Heisenberg chain of five spins with a mode that stretches two bonds

With Pauli matrices X, Y, Z, and no cut-off on the quanta, whose energy is the unit,
H = h + a†a + gV(a + a†), g = 0.3,
h = 0.5(X₁ + X₂ + X₃ + X₄ + X₅) + 0.25(X₁X₂ + Y₁Y₂ + Z₁Z₂ + X₂X₃ + Y₂Y₃ + Z₂Z₃ + X₃X₄ + Y₃Y₄ + Z₃Z₄ + X₄X₅ + Y₄Y₅ + Z₄Z₅),
V = X₂X₃ + Y₂Y₃ + Z₂Z₃ + X₄X₅ + Y₄Y₅ + Z₄Z₅.
Enclose the lowest energy E.

Bounds, which may include a small safety margin, are rounded outwards (lower ones down, upper ones up). Gaps come from the printed numbers.

h has the lowest level −2.428. With |A|² = A†A, dropping |a + gV|² leaves h − 0.09V² ≥ −5.339, where
V² = 6 − 2(X₂X₃ + Y₂Y₃ + Z₂Z₃ + X₄X₅ + Y₄Y₅ + Z₄Z₅) + 2(X₂X₃X₄X₅ + X₂X₃Y₄Y₅ + X₂X₃Z₄Z₅ + Y₂Y₃X₄X₅ + Y₂Y₃Y₄Y₅ + Y₂Y₃Z₄Z₅ + Z₂Z₃X₄X₅ + Z₂Z₃Y₄Y₅ + Z₂Z₃Z₄Z₅).
The bound ignores the commutators
C = [h, V] = −0.5i(X₁Y₂Z₃ − X₁Z₂Y₃ − Y₁X₂Z₃ + Y₁Z₂X₃ + Z₁X₂Y₃ − Z₁Y₂X₃ − X₂Y₃Z₄ + X₂Z₃Y₄ + Y₂X₃Z₄ − Y₂Z₃X₄ − Z₂X₃Y₄ + Z₂Y₃X₄ + X₃Y₄Z₅ − X₃Z₄Y₅ − Y₃X₄Z₅ + Y₃Z₄X₅ + Z₃X₄Y₅ − Z₃Y₄X₅),
D = [V, C] = −2(X₁X₂ + Y₁Y₂ + Z₁Z₂ − X₁X₃ − Y₁Y₃ − Z₁Z₃ − X₂X₄ − Y₂Y₄ − Z₂Z₄ − X₃X₅ − Y₃Y₅ − Z₃Z₅) − 4(X₃X₄ + Y₃Y₄ + Z₃Z₄) − 2(X₂Y₃X₄Y₅ − X₂Y₃Y₄X₅ + X₂Z₃X₄Z₅ − X₂Z₃Z₄X₅ − Y₂X₃X₄Y₅ + Y₂X₃Y₄X₅ + Y₂Z₃Y₄Z₅ − Y₂Z₃Z₄Y₅ − Z₂X₃X₄Z₅ + Z₂X₃Z₄X₅ − Z₂Y₃Y₄Z₅ + Z₂Y₃Z₄Y₅),
C†C = 4.5 − 0.5(X₁X₂ + Y₁Y₂ + Z₁Z₂ + X₁X₃ + Y₁Y₃ + Z₁Z₃ + X₂X₄ + Y₂Y₄ + Z₂Z₄ + X₃X₅ + Y₃Y₅ + Z₃Z₅ + X₄X₅ + Y₄Y₅ + Z₄Z₅) − X₁X₄ − Y₁Y₄ − Z₁Z₄ − X₂X₃ − Y₂Y₃ − Z₂Z₃ − X₂X₅ − Y₂Y₅ − Z₂Z₅ − X₃X₄ − Y₃Y₄ − Z₃Z₄ + X₁X₂X₃X₄ + Y₁Y₂Y₃Y₄ + Z₁Z₂Z₃Z₄ + X₂X₃X₄X₅ + Y₂Y₃Y₄Y₅ + Z₂Z₃Z₄Z₅ + 0.5(X₁X₂Y₃Y₄ + X₁X₂Z₃Z₄ + X₁Y₂X₃Y₄ + X₁Z₂X₃Z₄ + Y₁X₂Y₃X₄ + Y₁Y₂X₃X₄ + Y₁Y₂Z₃Z₄ + Y₁Z₂Y₃Z₄ + Z₁X₂Z₃X₄ + Z₁Y₂Z₃Y₄ + Z₁Z₂X₃X₄ + Z₁Z₂Y₃Y₄ + X₁Y₂X₄Y₅ − X₁Y₂Y₄X₅ + X₁Z₂X₄Z₅ − X₁Z₂Z₄X₅ − Y₁X₂X₄Y₅ + Y₁X₂Y₄X₅ + Y₁Z₂Y₄Z₅ − Y₁Z₂Z₄Y₅ − Z₁X₂X₄Z₅ + Z₁X₂Z₄X₅ − Z₁Y₂Y₄Z₅ + Z₁Y₂Z₄Y₅ + X₂X₃Y₄Y₅ + X₂X₃Z₄Z₅ + X₂Y₃X₄Y₅ + X₂Z₃X₄Z₅ + Y₂X₃Y₄X₅ + Y₂Y₃X₄X₅ + Y₂Y₃Z₄Z₅ + Y₂Z₃Y₄Z₅ + Z₂X₃Z₄X₅ + Z₂Y₃Z₄Y₅ + Z₂Z₃X₄X₅ + Z₂Z₃Y₄Y₅).

Eigenstates have ⟨[H, Va]⟩ = ⟨(C − V)a − gV²⟩ = 0. Adding cg times this and its adjoint turns the square into |a + g(1 − c)V − gcC|², and leaves h − g²[(1 + c²)V² − c(1 − c)D + c²C†C]. Its lowest level, a lower bound on E for any c, is at least −5.329 at c = 0.02, −5.325 at 0.03, −5.323 at 0.05, −5.338 at 0.1 and −5.383 at 0.15 (near the best of eleven values tried, 9 ms in all). For c = 0.05 the operator is
h − 0.090225V² + 0.004275D − 0.000225C†C.

The adiabatic bound works with the coordinate q = (a + a†)/2 instead. The zero-point energy of an oscillator of frequency κ gives a†a ≥ (1 − κ²)q² − (1 − κ)/2, and what is left can be minimized at each q. The lowest level of h + 0.6qV is concave in q, so it lies above its chords, and its slope is at most 3.6 in size. At q = −2.4, −2, …, 2.4 it is at least −4.381, −3.901, −3.421, −2.941, −2.461, −2.007, −2.428, −3.621, −4.992, −6.402, −7.824, −9.253, −10.685. With κ = 0.1 the worst piece is −2.108 − 3.5725q + 0.99q² − 0.45, at q ≈ 1.804, so E ≥ −5.781. A finer and wider grid gives −5.780 at κ = 0.1, and a coherent state at q = 1.8 gives E ≤ −5.297.

Ritz gives −3.533 with 1 quantum, −4.224 with 2, −4.927 with 4, −5.280 with 8 and −5.3009489 with 16. From below, E ≥ x if every 32×32 pivot Fₙ = h + n − x − (n + 1)g²VFₙ₊₁⁻¹V is positive, where a completed square shows Fₙ ≥ n/2 for large n. With that and Ritz at 31 quanta, E is in [−5.3009496, −5.3009495] (50 ms). Relative to the shift from h's level (≈ 2.87) the gaps are 1.3% (square), 0.77% (commutator) and 17% (adiabatic).

uncertified means | h | V² | D | C†C
lowest level at c = 0 | −2.17 | 35.16 | 7.14 | 15.02
at c = 0.05 | −2.15 | 35.37 | 5.61 | 14.99
Ritz state, with ⟨a†a⟩ ≈ 3.2 | −2.11 | 35.62 | 3.83 | 14.99

As g varies, with the lower bounds on the left:
g | square | commutator (c) | adiabatic (κ) | E | coherent state
0.075 | −2.563 | −2.556 (0.15) | −2.796 (0.65) | [−2.544, −2.543] | −2.527
0.15 | −3.047 | −3.030 (0.1) | −3.401 (0.3) | [−3.001, −3.000] | −2.981
0.225 | −3.972 | −3.955 (0.05) | −4.382 (0.15) | [−3.925, −3.924] | −3.915
0.3 | −5.339 | −5.323 (0.05) | −5.780 (0.1) | [−5.301, −5.300] | −5.297
0.45 | −9.341 | −9.331 (0.03) | −9.811 (0.05) | [−9.319, −9.318] | −9.317
0.6 | −14.991 | −14.984 (0.02) | −15.476 (0) | [−14.977, −14.976] | −14.966